Magnetization curves of an Ising model on the spinel cation lattice, with J₁, J₂, J₃ and J₅

The infinite spinel cation lattice has sites (1,1,−3), (3,−1,−1) of type A and (0,0,0), (2,2,0), (2,0,2), (0,2,2) of type B, repeated with periods (4,4,0), (4,0,4) and (0,4,4), with metric R² = x² + y² + z². Each site has a spin σ = ±1, and H = Σ J σᵢσⱼ, counting each pair once, with couplings labelled by symmetry class.

class | R² | example | pairs per site
1 | 8 | (0,0,0) to (2,2,0), B–B | 2
2 | 11 | (−3,1,1) to (0,0,0), A–B | 4
3 | 12 | (−1,3,−1) to (−3,1,1), A–A | 2/3
5 | 27 | (5,1,1) to (0,0,0), A–B | 4

Bound the least energy per site E₀ at each magnetization M from 0 to 1, for (J₁, J₂, J₃, J₅) = (6, 5, 3, 1), (8, 5, −3, 2), (20, 7, −14, 2) and (3, −1, 2, −1).

With spatial averages M = ⟨σ⟩ and C = ⟨σᵢσⱼ⟩, the energy per site is E = 2J₁C₁ + 4J₂C₂ + (2/3)J₃C₃ + 4J₅C₅. An inequality that holds in every state of a small cluster can be averaged over all the cluster's symmetry images. That makes it a linear constraint on these moments in any configuration, periodic or not. Below, a, b, c, … are the values on a cluster's sites, in order, and brackets give the classes of their pairs. Coexisting domains of two structures attain the chord between their points (M, E). Kanamori's method proves a chord to be E₀ by writing E minus the chord as a sum of nonnegative terms. Overall M = (M_A + 2M_B)/3.

For (6, 5, 3, 1), E = 12C₁ + 20C₂ + 2C₃ + 4C₅. A search of periodic cells suggests these structures, with moments (M_A, M_B, C₁, C₂, C₃, C₅):
I: σ = +1 on type A and σ = −1 on type B; (1, −1, 1, −1, 1, −1); M = −1/3, E = −10
II: σ = −1 on type A and σ = +1 on type B; (−1, 1, 1, −1, 1, −1); M = 1/3, E = −10
III: σ = −1 only where x ≡ 1 mod 4 (6-site cell); (0, 1, 1, 0, −1, 0); M = 2/3, E = 10
IV: σ = +1 everywhere; (1, 1, 1, 1, 1, 1); M = 1, E = 38

On the 5-site cluster a (3,−1,−1), b (0,0,0), c (2,2,0), d (1,−3,1), e (2,0,2) [types ABBAB; bc, be, ce in class 1; ab, ac, ae, bd, de in 2; ad in 3; cd in 5], ⟨(a+b+c+d+e)²⟩ = 5 + 6C₁ + 10C₂ + 2C₃ + 2C₅ ≥ 1, as the sum is odd, so L₁ = 2 + 3C₁ + 5C₂ + C₃ + C₅ ≥ 0.
Chord I–II is exact, as E + 10 = 4L₁ + 2(1 − C₃) ≥ 0.
On (0,0,0), (5,1,1) [types BA; in class 5], L₂ = ⟨(1−a)(1−b)⟩ = 1 − M_A − M_B + C₅ ≥ 0.
On (0,0,0), (−3,1,1) [types BA; in class 2], L₃ = ⟨(1−a)(1−b)⟩ = 1 − M_A − M_B + C₂ ≥ 0.
On (0,0,0), (2,2,0) [types BB; in class 1], L₄ = ⟨(1−a)(1−b)⟩ = 1 − 2M_B + C₁ ≥ 0.
On the tetrahedron a (−1,3,−1), b (0,0,0), c (2,2,0), d (−3,1,1) [types ABBA; bc in 1; ab, ac, bd in 2; ad in 3; cd in 5], ⟨(a+b+c+d−1)²⟩ = 5 − 4M_A − 4M_B + 2C₁ + 6C₂ + 2C₃ + 2C₅ ≥ 1, so L₅ = 2 − 2M_A − 2M_B + C₁ + 3C₂ + C₃ + C₅ ≥ 0.
Chord II–III is exact, as E − (60M − 30) = 2L₂ + 14L₃ + 10L₄ + 2L₅ ≥ 0.
On (−1,3,−1), (−3,1,1) [types AA; in class 3], L₆ = ⟨(1−a)(1−b)⟩ = 1 − 2M_A + C₃ ≥ 0.
Chord III–IV is exact, as E − (84M − 46) = 4L₂ + 20L₃ + 12L₄ + 2L₆ + 8(1 − M_B) ≥ 0.

So in a field, with energy E − hM, M = 1/3 for 0 < h < 60, M = 2/3 for 60 < h < 84 and M = 1 for h > 84. A linear program at fixed M also bounds E₀, starting from the range that the one-site moments leave each term alone (Fréchet's inequalities). The table gives its bound at the M of II and III as larger clusters are admitted, and the worst gap there, relative to the 128/9 by which II beats a random arrangement with the same M, which has E = 38/9.

M | 1/3 | 2/3 | gap
each term alone (Fréchet) | −14 | 10 | 28%
plus L on ≤ 4 sites | −10 | 10 | 0
plus L on ≤ 5 sites | −10 | 10 | 0

For (8, 5, −3, 2), E = 16C₁ + 20C₂ − 2C₃ + 8C₅. The candidates are:
V: σ = −1 only where x + y + z ≡ 4 mod 8 (6-site cell); (1, −1/2, 0, −1/2, 1, −1/2); M = 0, E = −16
II: M = 1/3, E = −14
VI: σ = −1 only where x + y + z ≡ 0 mod 8 (6-site cell); (1, 1/2, 0, 1/2, 1, 1/2); M = 2/3, E = 12
IV: M = 1, E = 42

On (0,0,0), (5,1,1), (0,2,2) [types BAB; ac in 1; ab, bc in 5], (a+b+c)² ≥ 1 gives L₇ = 1 + C₁ + 2C₅ ≥ 0.
On a (0,0,0), b (2,2,0), c (−3,1,1), d (2,0,2), e (0,2,2) [types BBABB; ab, ad, ae, bd, be, de in 1; ac, ce in 2; bc, cd in 5], ⟨(a+b+2c+d+e−1)²⟩ = 9 − 4M_A − 8M_B + 12C₁ + 8C₂ + 8C₅ ≥ 1, so L₈ = 2 − M_A − 2M_B + 3C₁ + 2C₂ + 2C₅ ≥ 0.
Chord V–II is exact, as E − (6M − 16) = (16/5)L₁ + (2/5)L₇ + 2L₈ + (26/5)(1 − C₃) ≥ 0.
On the sites of L₈, ⟨(a+b+c+d+e−2)²⟩ = 9 − 4M_A − 16M_B + 12C₁ + 4C₂ + 4C₅ ≥ 1, so L₉ = 2 − M_A − 4M_B + 3C₁ + C₂ + C₅ ≥ 0.
Chord II–VI is exact, as E − (78M − 40) = 6L₂ + 18L₃ + 10L₄ + 2L₉ + 2(1 − C₃) ≥ 0.
Chord VI–IV is exact, as E − (90M − 48) = 8L₂ + 20L₃ + 16L₄ + 2(1 − M_A) + 2(1 − C₃) ≥ 0.
So M = 0 for 0 < h < 6, M = 1/3 for 6 < h < 78, M = 2/3 for 78 < h < 90 and M = 1 for h > 90.

For (20, 7, −14, 2), E = 40C₁ + 28C₂ − (28/3)C₃ + 8C₅. The candidates are:
V: M = 0, E = −82/3
VII: σ = −1 only where z ≡ 0 mod 4 (6-site cell); (1, 0, −1/3, 0, 1, 0); M = 1/3, E = −68/3
VI: M = 2/3, E = 26/3
IV: M = 1, E = 200/3

On (3,−1,−1), (0,0,0), (5,1,1) [types ABA; ab in 2; ac in 3; bc in 5], (a+b−c)² ≥ 1 gives L₁₀ = 1 + C₂ − C₃ − C₅ ≥ 0.
On the sites of L₈, ⟨(a+b+c+d+e)²⟩ = 5 + 12C₁ + 4C₂ + 4C₅ ≥ 1, so L₁₁ = 1 + 3C₁ + C₂ + C₅ ≥ 0.
On a (−1,3,−1), b (0,0,0), c (2,2,0), d (−3,1,1), e (2,0,2), f (0,2,2) [types ABBABB], add these lines, whose means follow the arrows:
  −(a + d) → −2M_A
  −(b + c + e + f) → −4M_B
  bc + be + bf + ce + cf + ef → 6C₁
  ab + ac + af + bd + df → 5C₂
  2de + cd → 3C₅
Over 2⁶ states the least sum is −4, so L₁₂ = 4 − 2M_A − 4M_B + 6C₁ + 5C₂ + 3C₅ ≥ 0.
Chord V–VII is exact, as E − (14M − 82/3) = (10/3)L₈ + (28/3)L₁₀ + (26/3)L₁₁ + (2/3)L₁₂ ≥ 0.
Chord VII–VI is exact, as E − (94M − 54) = (28/3)L₃ + (40/3)L₉ + (16/3)L₁₀ + (26/3)(1 − M_A) + 4(1 − C₃) ≥ 0.
Chord VI–IV is exact, as E − (174M − 322/3) = 8L₂ + 28L₃ + 40L₄ + 22(1 − M_A) + (28/3)(1 − C₃) ≥ 0.
So M = 0 for 0 < h < 14, M = 1/3 for 14 < h < 94, M = 2/3 for 94 < h < 174 and M = 1 for h > 174. At M = 1/3 the linear program's bound, with Fréchet's inequalities always kept, drops from −68/3 to −24 without L₁₀. No other single L matters there.

For (3, −1, 2, −1), E = 6C₁ − 4C₂ + (4/3)C₃ − 4C₅. The candidates are:
VIII: σ = −1 only at (2,2,−8), (1,5,−7), (2,0,−6), (0,2,−6), (1,1,−3), (0,−2,−2), (−2,0,−2), (−1,3,−1), (2,0,2), (0,2,2), (3,3,3), (0,4,4), (−1,3,7), (0,0,8), (2,2,8), (−2,2,12), (0,4,12), (1,1,13), with periods (4,4,0), (4,−4,0), (0,0,24) (36-site cell); (0, 0, −2/9, −1/18, −2/3, 7/18); M = 0, E = −32/9
IX: σ = −1 only at (−1,3,−9), (−2,−2,−8), (0,0,−8), (2,2,−8), (−4,0,−4), (−2,2,−4), (0,4,−4), (2,6,−4), (1,1,−3), (1,9,−3), (0,0,0), (2,2,0), (−3,1,1), (1,5,1), (0,−6,2), (−6,0,2), (0,2,2), (1,1,5), (0,−2,6), (−2,0,6), (2,4,6), (0,6,6), (3,7,7), (−6,0,10), (2,0,10), (0,2,10), (−1,−1,11), (3,3,11), (−4,0,12), (2,6,12), (−1,3,15), (0,0,16), with periods (4,−4,0), (8,8,0), (4,4,24) (72-site cell); (1/6, 1/12, −2/9, −1/18, −2/3, 7/18); M = 1/9, E = −32/9
X: σ = −1 only at (−1,3,−9), (0,0,−8), (2,2,−8), (−2,2,−4), (0,4,−4), (1,1,−3), (0,0,0), (1,5,1), (0,2,2), (1,1,5), (0,−2,6), (−2,0,6), (2,0,10), (0,2,10), (3,3,11), (−2,0,14), (−1,3,15), (2,2,16), with periods (4,4,0), (4,−4,0), (4,0,28) (42-site cell); (1/7, 1/7, −5/21, −1/21, −5/7, 1/3); M = 1/7, E = −74/21
VI: M = 2/3, E = −8/3
IV: M = 1, E = −2/3

On the sites of L₁₀, (a−b+c)² ≥ 1 gives L₁₃ = 1 − C₂ + C₃ − C₅ ≥ 0.
On the sites of L₇, (a−b+c)² ≥ 1 gives L₁₄ = 1 + C₁ − 2C₅ ≥ 0.
On the sites of L₈, ⟨(a+b−c+d+e)²⟩ = 5 + 12C₁ − 4C₂ − 4C₅ ≥ 1, so L₁₅ = 1 + 3C₁ − C₂ − C₅ ≥ 0.
On a (1,1,−3), b (0,−2,−2), c (−2,0,−2), d (3,−1,−1), e (−1,3,−1), f (−2,−2,0), g (0,0,0), k (2,2,0), l (1,−3,1), m (−3,1,1), o (5,1,1), p (2,0,2), r (0,2,2), s (−1,−1,3) [types ABBAABBBAAABBA], add:
  3(gk + gp + gr + kp + kr + pr) + 2(bc + bf + bg + cf + cg + fg) → 30C₁
  −(ab + ac + ag + ak + bl + ce + cm + dk + dp + eg + ek + er + fl + fm + fs + gl + gm + gs + lp + mr + ps + rs) − 2(bd + ko + op) − 4dg → −32C₂
  2do + ad + ae + dl + em + ls + ms → 8C₃
  −(ap + ar + be + bs + cs + ef + kl + km + lr + mp) − 2(cd + df + or) − 4go → −20C₅
Over 2¹⁴ states the least sum is −18, so L₁₆ = 9 + 15C₁ − 16C₂ + 4C₃ − 10C₅ ≥ 0.
Chord VIII–IX is exact, as E + 32/9 = (8/9)L₁₃ + (1/3)L₁₄ + (4/3)L₁₅ + (1/9)L₁₆ ≥ 0.
On a (1,1,−3), b (0,−2,−2), c (−2,0,−2), d (3,−1,−1), e (−1,3,−1), f (−2,−2,0), g (0,0,0), k (2,2,0), l (1,−3,1), m (−3,1,1), o (5,1,1), p (1,5,1), r (2,0,2), s (0,2,2), t (−1,−1,3), u (1,1,5) [types ABBAABBBAAAABBAA], add:
  −(a + l + m) − 3(d + e + t) → −12M_A
  −3(g + k + r + s) → −12M_B
  15(gk + gr + gs + kr + ks + rs) + 3(bc + bf + bg + cf + cg + fg) → 108C₁
  bd + ce + ft − (ab + ac + bl + cm + fl + fm) − 2(ag + gl + gm) − 3(ak + dg + eg + gt + ko + kp + lr + ms + or + ps + ru + su) → −45C₂
  3(do + ep + tu) + 2(ad + ae + dl + em + lt + mt) → 21C₃
  −3(ar + as + be + bt + cd + ct + df + ef + kl + km + ku + ls + mr + os + pr) − 6(go + gp + gu) → −63C₅
Over 2¹⁶ states the least sum is −63, so L₁₇ = 21 − 4M_A − 4M_B + 36C₁ − 15C₂ + 7C₃ − 21C₅ ≥ 0.
On a (−1,−1,−5), b (1,1,−3), c (0,−2,−2), d (−2,0,−2), e (−1,−5,−1), f (−5,−1,−1), g (3,−1,−1), k (−1,3,−1), l (−2,−2,0), m (0,0,0), o (2,2,0), p (1,−3,1), r (−3,1,1), s (5,1,1), t (1,5,1), u (2,0,2), v (0,2,2), w (−1,−1,3), β (1,1,5) [types AABBAAAABBBAAAABBAA], add:
  −(c + d + l + o + u + v) − 2m → −8M_B
  6(cd + cl + cm + dl + dm + lm + mo + mu + mv + ou + ov + uv) → 72C₁
  −(ac + ad + ce + df + el + fl + os + ot + su + tv + uβ + vβ) − 2(bc + bd + bo + cg + cp + dk + dr + go + gu + ko + kv + lp + lr + lw + pu + rv + uw + vw) − 3(bm + gm + km + mp + mr + mw) → −66C₂
  2(bg + bk + gp + kr + pw + rw) + ab + ep + fr + gs + kt + wβ → 18C₃
  −(al + cf + de + oβ + sv + tu) − 2(am + em + fm + ms + mt + mβ) − 3(bu + bv + ck + cw + dg + dw + gl + kl + op + or + pv + ru) → −54C₅
Over 2¹⁹ states the least sum is −46, so L₁₈ = 23 − 4M_B + 36C₁ − 33C₂ + 9C₃ − 27C₅ ≥ 0.
Chord IX–X is exact, as E − (M − 11/3) = (1/12)L₁₇ + (1/12)L₁₈ ≥ 0.
On the regular tetrahedron a (0,0,0), b (2,2,0), c (2,0,2), d (0,2,2) [types BBBB; all pairs in class 1], ⟨(a+b+c+d−1)²⟩ = 5 − 8M_B + 12C₁ ≥ 1, so L₁₉ = 1 − 2M_B + 3C₁ ≥ 0.
On a (1,1,−3), b (0,−2,−2), c (−2,0,−2), d (3,−1,−1), e (−1,3,−1), f (−2,−2,0), g (0,0,0), k (2,2,0), l (1,−3,1), m (−3,1,1), o (2,0,2), p (0,2,2), r (−1,−1,3) [types ABBAABBBAABBA], add:
  −(a + d + e + l + m + r) → −6M_A
  −(b + c + f + k + o + p) → −6M_B
  2(bc + bf + cf + ko + kp + op) + bg + cg + fg + gk + go + gp → 18C₁
  −(ag + dg + eg + gl + gm + gr) → −6C₂
  ad + ae + dl + em + lr + mr → 6C₃
  −(ao + ap + be + br + cd + cr + df + ef + kl + km + lp + mo) → −12C₅
Over 2¹³ states the least sum is −14, so L₂₀ = 7 − 3M_A − 3M_B + 9C₁ − 3C₂ + 3C₃ − 6C₅ ≥ 0.
Chord X–VI is not proved: E − ((18/11)M − 1874/495) = (38/165)L₆ + (49/165)L₁₄ + (2/11)L₁₅ + (56/495)L₁₈ + (137/495)L₁₉ + (14/495)L₂₀ ≥ 0 falls 14/495 short, at moments (4/15, 1/5, −1/5, 0, −7/15, 2/5) for which no structure was found.
On the tetrahedron a (3,−1,−1), b (0,0,0), c (2,2,0), d (2,0,2) [types ABBB; bc, bd, cd in 1; ab, ac, ad in 2], ⟨(b+c+d−a−1)²⟩ = 5 + 2M_A − 6M_B + 6C₁ − 6C₂ ≥ 1, so L₂₁ = 2 + M_A − 3M_B + 3C₁ − 3C₂ ≥ 0.
Chord VI–IV is exact, as E − (6M − 20/3) = (5/3)L₆ + 2L₁₄ + (4/3)L₂₁ + (1/3)(1 − C₃) ≥ 0.
So M = 1/9 for 0 < h < 1 and M = 1 for h > 6. This leaves out the structures next to an unproved chord. At M = 0 the linear program's bound drops from −32/9 to −11/3 without L₁₃, −11/3 without L₁₄, −11/3 without L₁₅ and −18/5 without L₁₆. No other single L matters there.

The searches whose results were kept took 4 s.